Klein–Gordon levels of a spinless particle in the soft-core Coulomb potential, from both sides

In the continuum in three dimensions (ħ = c = 1, unit mass), (E − V)²ψ = (1 − ∇²)ψ with V = −2/√(r² + 0.25). Bound the lowest positive E for ℓ = 1, ℓ = 2 and ℓ = 3. Errors are relative to the binding energy 1 − E.

Bounds are rounded outwards (lower ones down, upper ones up). Errors come from the printed numbers.

In each sector, and for any φ(r), completing a square gives 1 − ∇² ≥ M = 1 + φ′ + (2ℓ + 2)φ/r − φ². A solution needs (E − V)² ≥ M somewhere, and V ≤ 0, so E ≥ inf L with L = V + √M. From above, a trial energy E < 1 is at or above the level once ⟨(E − V)²⟩ ≥ 1 + ⟨p²⟩ in some state, so any reduced radial function u gives E ≤ ⟨V⟩ + √(1 + ⟨p²⟩ − ⟨V²⟩ + ⟨V⟩²). From a simple start, and with coefficients from convex optimization, each step adds the term that does best and can be rounded and proved in interval arithmetic, with near ties going to the shorter formula. A few of the others, picked by rank, are compared with it, using unrounded and uncertified optima. The tables give L at a few radii, the lower bound's error, and the time to round and prove it. Errors are measured from the middle of a validated node count's interval.

Take ℓ = 1.
1. With φ = 0.93 + 0.98r/(1 + r²), M = 3.72/r + 0.1351 + 4.9/(1 + r²) − 1.8228r/(1 + r²) − 2.9204r²/(1 + r²)² and L ≥ 0.3635, tightest at r ≈ 1.9.
2. Adding e^(−5r) removes 33% of the error. That gain would be 93% as large with r e^(−r) and 1.2% with r e^(−5r). With φ = 0.93 + 0.96r/(1 + r²) − 0.9e^(−5r), M = 3.72/r + 0.1351 + 4.8/(1 + r²) − 1.7856r/(1 + r²) − 2.8416r²/(1 + r²)² − 3.6e^(−5r)/r + 6.174e^(−5r) + 1.728r e^(−5r)/(1 + r²) − 0.81e^(−10r) and L ≥ 0.3659, tightest at r ≈ 0.56 and 1.8.
3. Adding r/(5 + r) removes 41% of the error. That gain would be 94% as large with r e^(−r) and 19% with r/√(0.25 + r²). With φ = 1.07 + 0.75r/(1 + r²) − 1.07e^(−5r) − 0.18r/(5 + r), φ′ + 4φ/r = 4.28/r + 0.75(5 + 3r²)/(1 + r²)² + 1.07(5 − 4/r)e^(−5r) − 0.18(25 + 4r)/(5 + r)² and L ≥ 0.3679, tightest at r ≈ 0.71 and 2.0.
4. Adding r/√(0.0025 + r²) removes 85% of the error. That gain would be 82% as large with e^(−20r) and 12% with r/(0.5 + r). With φ = 7 + 0.69r/(1 + r²) − 1.907e^(−5r) − 2r/(11(5 + r)) − 5.9101r/√(0.0025 + r²), φ′ + 4φ/r = 28/r + 0.69(5 + 3r²)/(1 + r²)² + 1.907(5 − 4/r)e^(−5r) − 2(25 + 4r)/(11(5 + r)²) − 591.01(1 + 320r²)/(1 + 400r²)^(3/2) and L ≥ 0.37039, tightest at r ≈ 0.72, 1.5 and 5.2.
A node count gives 0.370834 < E < 0.370835.
step | L(0.4) | L(0.86) | L(1.5) | L(2.5) | L(4) | error | time
1 | 0.4379 | 0.3691 | 0.3659 | 0.3658 | 0.3772 | 1.2% | 90 ms
2 | 0.3841 | 0.3730 | 0.3676 | 0.3695 | 0.3814 | 0.78% | 0.2 s
3 | 0.4115 | 0.3691 | 0.3688 | 0.3686 | 0.3732 | 0.47% | 0.2 s
4 | 0.37929 | 0.37053 | 0.37041 | 0.37079 | 0.37062 | 0.071% | 0.5 s
u = r² e^(−1.3r) has ⟨p²⟩ = 1.69, ⟨V⟩ ≈ −1.18471 and ⟨V²⟩ ≈ 1.66853, so the root is about 1.55724 and E ≤ 0.3726 (0.28%). The Schrödinger level, near 0.5479 with its rest mass, is too high by about 28%.

Take ℓ = 2. As V ≥ −2/r, N = ½ + √(6.25 − 4) ≈ 2.00000 gives E ≥ N/√(N² + 4) ≥ 0.707 (9.4%).
1. With φ = 0.89, M = 5.34/r + 0.2079 and L ≥ 0.455, tightest at r ≈ 0.58 and ∞.
2. Adding 1/(1 + r) removes 99.6% of the error. That gain would be 99.6% as large with r/(2 + r). With φ = 0.664 + 1.038/(1 + r), M = 3.984/r + 0.559104 + 6.228/(r(1 + r)) − 1.378464/(1 + r) − 2.115444/(1 + r)² and L ≥ 0.731, tightest at r ≈ 1.8 and 4.5.
3. Adding r/(1 + r²) removes 63% of the error. That gain would be 65% as large with r e^(−5r). With φ = 0.675 + 0.5/(1 + r) + 0.3995r/(1 + r²), M = 4.05/r + 0.544375 + 3/(r(1 + r)) − 0.675/(1 + r) + 2.7965/(1 + r²) − 0.539325r/(1 + r²) − 0.75/(1 + r)² − 0.3995r/((1 + r)(1 + r²)) − 0.95860025r²/(1 + r²)² and L ≥ 0.73169, tightest at r ≈ 1.2 and 3.7.
A node count gives 0.732094 < E < 0.732095.
step | L(1) | L(2.1) | L(3.5) | L(5.4) | L(9) | error | time
1 | 0.567 | 0.732 | 0.751 | 0.725 | 0.673 | 103% | 30 ms
2 | 0.7487 | 0.7313 | 0.7312 | 0.7312 | 0.7331 | 0.41% | 80 ms
3 | 0.73274 | 0.73216 | 0.73170 | 0.73196 | 0.73294 | 0.15% | 0.1 s
u = r³ e^(−0.89r) has ⟨p²⟩ = 0.7921, ⟨V⟩ ≈ −0.58242 and ⟨V²⟩ ≈ 0.39911, so the root is about 1.31613 and E ≤ 0.7338 (0.64%). u = r^2.57 e^(−0.759r) has ⟨p²⟩ ≈ 0.788878, ⟨V⟩ ≈ −0.578820 and ⟨V²⟩ ≈ 0.404880, so the root is about 1.311118 and E ≤ 0.73230 (0.077%).

Take ℓ = 3. As V ≥ −2/r, N = ½ + √(12.25 − 4) ≈ 3.37228 gives E ≥ N/√(N² + 4) ≥ 0.8601 (1.2%).
1. With φ = 0.75, M = 6/r + 0.4375 and L ≥ 0.661, tightest at r ≈ 0.62 and ∞.
2. Adding r/(0.2 + r) removes 99.9% of the error. That gain would be 99.9% as large with r/(0.04 + r²). With φ = 3.51 − 3.0023r/(0.2 + r), M = 28.08/r − 11.3201 − 27.0207/(0.2 + r) + 21.076146r/(0.2 + r) + 3.0023r/(0.2 + r)² − 9.01380529r²/(0.2 + r)² and L ≥ 0.86153, tightest at r ≈ 5.8 and ∞.
3. Adding r/(4 + r²) removes 88% of the error. That gain would be 93% as large with r/√(1 + r²). With φ = 3.03 − 2.5226r/(0.2 + r) + 0.0964r/(4 + r²), φ′ + 8φ/r = 24.24/r − 12.613(9 + 40r)/(1 + 5r)² + 0.0964(36 + 7r²)/(4 + r²)² and L ≥ 0.861703, tightest at r ≈ 7.3.
A node count gives 0.86172741 < E < 0.86172743.
step | L(3) | L(4.7) | L(7.2) | L(10) | L(20) | error | time
1 | 0.904 | 0.886 | 0.850 | 0.819 | 0.759 | 145% | 20 ms
2 | 0.86297 | 0.86159 | 0.86156 | 0.86161 | 0.86163 | 0.14% | 0.1 s
3 | 0.861716 | 0.861712 | 0.861703 | 0.861709 | 0.861728 | 0.018% | 0.2 s
u = r⁴ e^(−0.59r) has ⟨p²⟩ = 0.3481, ⟨V⟩ ≈ −0.293793 and ⟨V²⟩ ≈ 0.098334, so the root is about 1.155889 and E ≤ 0.86210 (0.27%). u = r^3.49 e^(−0.516r) has ⟨p²⟩ ≈ 0.3507095016, ⟨V⟩ ≈ −0.2944009208 and ⟨V²⟩ ≈ 0.1007415409, so the root is about 1.1561314211 and E ≤ 0.8617306 (0.0023%).

Without the node counts, the best bounds above put the steps from one of these levels to the next between 0.3590 and 0.3620, and between 0.12940 and 0.13005.